Anticommuting sets for the Majorana–Hubbard model on a graph of six sites and nine bonds

The γᵢ are Hermitian, with γᵢγⱼ + γⱼγᵢ = 2δᵢⱼ, and act on 8 states, of both fermion parities. A string is a Hermitian product such as iγ₁γ₂, and squares to 1. Enclose the lowest eigenvalue E₀ of
  (a) H = 3iγ₁γ₂ + 2iγ₁γ₃ − 2iγ₂γ₄ + 2iγ₂γ₅ + 3iγ₃γ₄ − 2iγ₃γ₅ + 2iγ₃γ₆ − 2iγ₄γ₅ − 2iγ₅γ₆ − γ₁γ₂γ₃γ₄ − γ₁γ₂γ₃γ₅
  (b) H = −iγ₁γ₂ − iγ₁γ₃ − iγ₂γ₄ − iγ₂γ₅ − iγ₃γ₄ − iγ₃γ₅ − iγ₃γ₆ − iγ₄γ₅ − iγ₅γ₆ − 2γ₁γ₂γ₃γ₄ − 2γ₁γ₂γ₃γ₅

Bounds are rounded outwards (lower ones down, upper ones up). Percentages come from the rounded numbers as printed.

(a) Giving each term its own lowest eigenvalue, E₀ ≥ −22. These terms anticommute:
  iγ₁γ₂ with iγ₁γ₃, iγ₂γ₄, iγ₂γ₅
  iγ₁γ₃ with iγ₃γ₄, iγ₃γ₅, iγ₃γ₆
  iγ₂γ₄ with iγ₂γ₅, iγ₃γ₄, iγ₄γ₅, γ₁γ₂γ₃γ₅
  iγ₂γ₅ with iγ₃γ₅, iγ₄γ₅, iγ₅γ₆, γ₁γ₂γ₃γ₄
  iγ₃γ₄ with iγ₃γ₅, iγ₃γ₆, iγ₄γ₅, γ₁γ₂γ₃γ₅
  iγ₃γ₅ with iγ₃γ₆, iγ₄γ₅, iγ₅γ₆, γ₁γ₂γ₃γ₄
  iγ₃γ₆ with iγ₅γ₆, γ₁γ₂γ₃γ₄, γ₁γ₂γ₃γ₅
  iγ₄γ₅ with iγ₅γ₆, γ₁γ₂γ₃γ₄, γ₁γ₂γ₃γ₅
  iγ₅γ₆ with γ₁γ₂γ₃γ₅
  γ₁γ₂γ₃γ₄ with γ₁γ₂γ₃γ₅
A sum Σ aP of mutually anticommuting strings squares to Σ a², so it is at least −√(Σ a²). Splitting the terms into such groups,
  3iγ₁γ₂ − 2iγ₂γ₄ + 2iγ₂γ₅ ≥ −√(9 + 4 + 4) = −√17
  2iγ₁γ₃ + 3iγ₃γ₄ − 2iγ₃γ₅ + 2iγ₃γ₆ ≥ −√(4 + 9 + 4 + 4) = −√21
  −γ₁γ₂γ₃γ₅ − 2iγ₄γ₅ − 2iγ₅γ₆ ≥ −√(1 + 4 + 4) = −3
  −γ₁γ₂γ₃γ₄ ≥ −1
and E₀ ≥ −4 − √17 − √21 ≥ −12.7057.

Putting a = ⟨P⟩ gives Σ⟨P⟩² ≤ 1 on any such set. These inequalities can be added with weights, even where the sets overlap. The weighted sets
  1 × {iγ₁γ₂, iγ₁γ₃}
  7 × {iγ₁γ₂, iγ₂γ₄, iγ₂γ₅}
  3 × {iγ₂γ₄, iγ₃γ₄, iγ₄γ₅, γ₁γ₂γ₃γ₅}
  3 × {iγ₂γ₅, iγ₃γ₅, iγ₄γ₅, γ₁γ₂γ₃γ₄}
  8 × {iγ₁γ₃, iγ₃γ₄, iγ₃γ₅, iγ₃γ₆}
  4 × {iγ₂γ₅, iγ₃γ₅, iγ₄γ₅, iγ₅γ₆}
  2 × {iγ₃γ₆, iγ₅γ₆, γ₁γ₂γ₃γ₅}
add up to 8⟨iγ₁γ₂⟩² + 9⟨iγ₁γ₃⟩² + 10⟨iγ₂γ₄⟩² + 14⟨iγ₂γ₅⟩² + 11⟨iγ₃γ₄⟩² + 15⟨iγ₃γ₅⟩² + 10⟨iγ₃γ₆⟩² + 10⟨iγ₄γ₅⟩² + 6⟨iγ₅γ₆⟩² + 3⟨γ₁γ₂γ₃γ₄⟩² + 5⟨γ₁γ₂γ₃γ₅⟩² ≤ 28. By Cauchy–Schwarz, with each squared coupling divided by its coefficient in that sum,
  ⟨H⟩² ≤ 28·(9/8 + 4/9 + 4/10 + 4/14 + 9/11 + 4/15 + 4/10 + 4/10 + 4/6 + 1/3 + 1/5) = 29605/198,
so E₀ ≥ −12.2279.

For an upper bound, start from the state with iγ₁γ₂ = iγ₃γ₄ = −1, iγ₅γ₆ = 1. With c = cos θ and s = sin θ, U = exp(iθG/2) has U†PU = cP + i·sPG if P anticommutes with G. Apply U in turn for
  G = iγ₄γ₆, c₁ = 21/29, s₁ = 20/29
  G = iγ₁γ₄, c₂ = 15/17, s₂ = 8/17
  G = iγ₄γ₅, c₃ = 4/5, s₃ = −3/5
Only products of the fixed strings have nonzero means in the starting state, so ⟨iγ₁γ₂⟩ = −c₂ = −15/17, ⟨iγ₁γ₃⟩ = −c₁s₂ = −168/493, ⟨iγ₂γ₄⟩ = s₂c₃ = 32/85, ⟨iγ₂γ₅⟩ = s₂s₃ = −24/85, ⟨iγ₃γ₄⟩ = −c₁c₂c₃ = −252/493, ⟨iγ₃γ₅⟩ = −c₁c₂s₃ = 189/493, ⟨iγ₃γ₆⟩ = −s₁ = −20/29, ⟨iγ₄γ₅⟩ = s₁c₂ = 300/493, ⟨iγ₅γ₆⟩ = c₁c₃ = 84/145, ⟨γ₁γ₂γ₃γ₄⟩ = −c₁c₃ = −84/145, ⟨γ₁γ₂γ₃γ₅⟩ = −c₁s₃ = 63/145. This gives ⟨H⟩ = 3·(−15/17) + 2·(−168/493) − 2·(32/85) + 2·(−24/85) + 3·(−252/493) − 2·(189/493) + 2·(−20/29) − 2·(300/493) − 2·(84/145) + 84/145 − 63/145 ≤ −10.5565.

Hence −12.2279 ≤ E₀ ≤ −10.5565, a gap of 16% of the trial energy's depth below the spectrum's mean (at 0). Numerically (uncertified) E₀ ≈ −10.7331, so the lower bound has 89% of the slack. In the numerical ground state the sets have Σ⟨P⟩² ≈ 0.96, 0.98, 0.98, 0.98, 1.00, 0.98, 0.98. Equality in the bound would need, among other things, ⟨γ₁γ₂γ₃γ₄⟩ ≈ 0.76, ⟨iγ₅γ₆⟩ ≈ 0.76 and ⟨iγ₃γ₄⟩ ≈ −0.62, where that state has −0.64, 0.64 and −0.55.

(b) Term by term, E₀ ≥ −13. Grouping the terms,
  −iγ₁γ₂ − iγ₂γ₄ − iγ₂γ₅ ≥ −√(1 + 1 + 1) = −√3
  −iγ₁γ₃ − iγ₃γ₄ − iγ₃γ₅ − iγ₃γ₆ ≥ −√(1 + 1 + 1 + 1) = −2
  −2γ₁γ₂γ₃γ₄ − 2γ₁γ₂γ₃γ₅ − iγ₄γ₅ ≥ −√(4 + 4 + 1) = −3
  −iγ₅γ₆ ≥ −1
and E₀ ≥ −6 − √3 ≥ −7.7321.

The weighted sets
  2 × {iγ₁γ₂, iγ₁γ₃}
  2 × {iγ₁γ₂, iγ₂γ₄, iγ₂γ₅}
  3 × {iγ₂γ₄, iγ₃γ₄, iγ₄γ₅, γ₁γ₂γ₃γ₅}
  5 × {iγ₂γ₅, iγ₃γ₅, iγ₄γ₅, γ₁γ₂γ₃γ₄}
  2 × {iγ₁γ₃, iγ₃γ₄, iγ₃γ₅, iγ₃γ₆}
  3 × {iγ₃γ₆, γ₁γ₂γ₃γ₄, γ₁γ₂γ₃γ₅}
  4 × {iγ₃γ₆, iγ₅γ₆, γ₁γ₂γ₃γ₅}
add up to 4⟨iγ₁γ₂⟩² + 4⟨iγ₁γ₃⟩² + 5⟨iγ₂γ₄⟩² + 7⟨iγ₂γ₅⟩² + 5⟨iγ₃γ₄⟩² + 7⟨iγ₃γ₅⟩² + 9⟨iγ₃γ₆⟩² + 8⟨iγ₄γ₅⟩² + 4⟨iγ₅γ₆⟩² + 8⟨γ₁γ₂γ₃γ₄⟩² + 10⟨γ₁γ₂γ₃γ₅⟩² ≤ 21. By Cauchy–Schwarz,
  ⟨H⟩² ≤ 21·(1/4 + 1/4 + 1/5 + 1/7 + 1/5 + 1/7 + 1/9 + 1/8 + 1/4 + 4/8 + 4/10) = 6481/120,
so E₀ ≥ −7.3491.

For an upper bound, start from the state with iγ₁γ₃ = iγ₂γ₄ = iγ₅γ₆ = 1. Apply U in turn for
  G = iγ₂γ₆, c₁ = 4/5, s₁ = 3/5
  G = iγ₄γ₆, c₂ = 24/25, s₂ = 7/25
  G = iγ₂γ₃, c₃ = 24/25, s₃ = 7/25
Then ⟨iγ₁γ₂⟩ = −s₃ = −7/25, ⟨iγ₁γ₃⟩ = c₃ = 24/25, ⟨iγ₂γ₄⟩ = c₁c₂c₃ = 2304/3125, ⟨iγ₂γ₅⟩ = s₁c₃ = 72/125, ⟨iγ₃γ₄⟩ = c₁c₂s₃ = 672/3125, ⟨iγ₃γ₅⟩ = s₁s₃ = 21/125, ⟨iγ₃γ₆⟩ = c₁s₂s₃ = 196/3125, ⟨iγ₄γ₅⟩ = c₁s₂ = 28/125, ⟨iγ₅γ₆⟩ = ⟨γ₁γ₂γ₃γ₄⟩ = c₁c₂ = 96/125, ⟨γ₁γ₂γ₃γ₅⟩ = s₁ = 3/5. This gives ⟨H⟩ = 7/25 − 24/25 − 2304/3125 − 72/125 − 672/3125 − 21/125 − 196/3125 − 28/125 − 96/125 − 2·(96/125) − 2·(3/5) ≤ −6.1670.

Hence −7.3491 ≤ E₀ ≤ −6.1670, a gap of 19% of the trial energy's depth below the spectrum's mean (at 0). Numerically E₀ ≈ −6.2319, so the lower bound has 95% of the slack. In the ground state the sets have Σ⟨P⟩² ≈ 0.97, 0.98, 0.99, 0.98, 1.00, 0.98, 0.98. Equality in the bound would need, among other things, ⟨iγ₁γ₂⟩ ≈ 0.71, ⟨iγ₃γ₄⟩ ≈ 0.57 and ⟨iγ₃γ₅⟩ ≈ 0.41, where that state has −0.24, 0.15 and 0.15.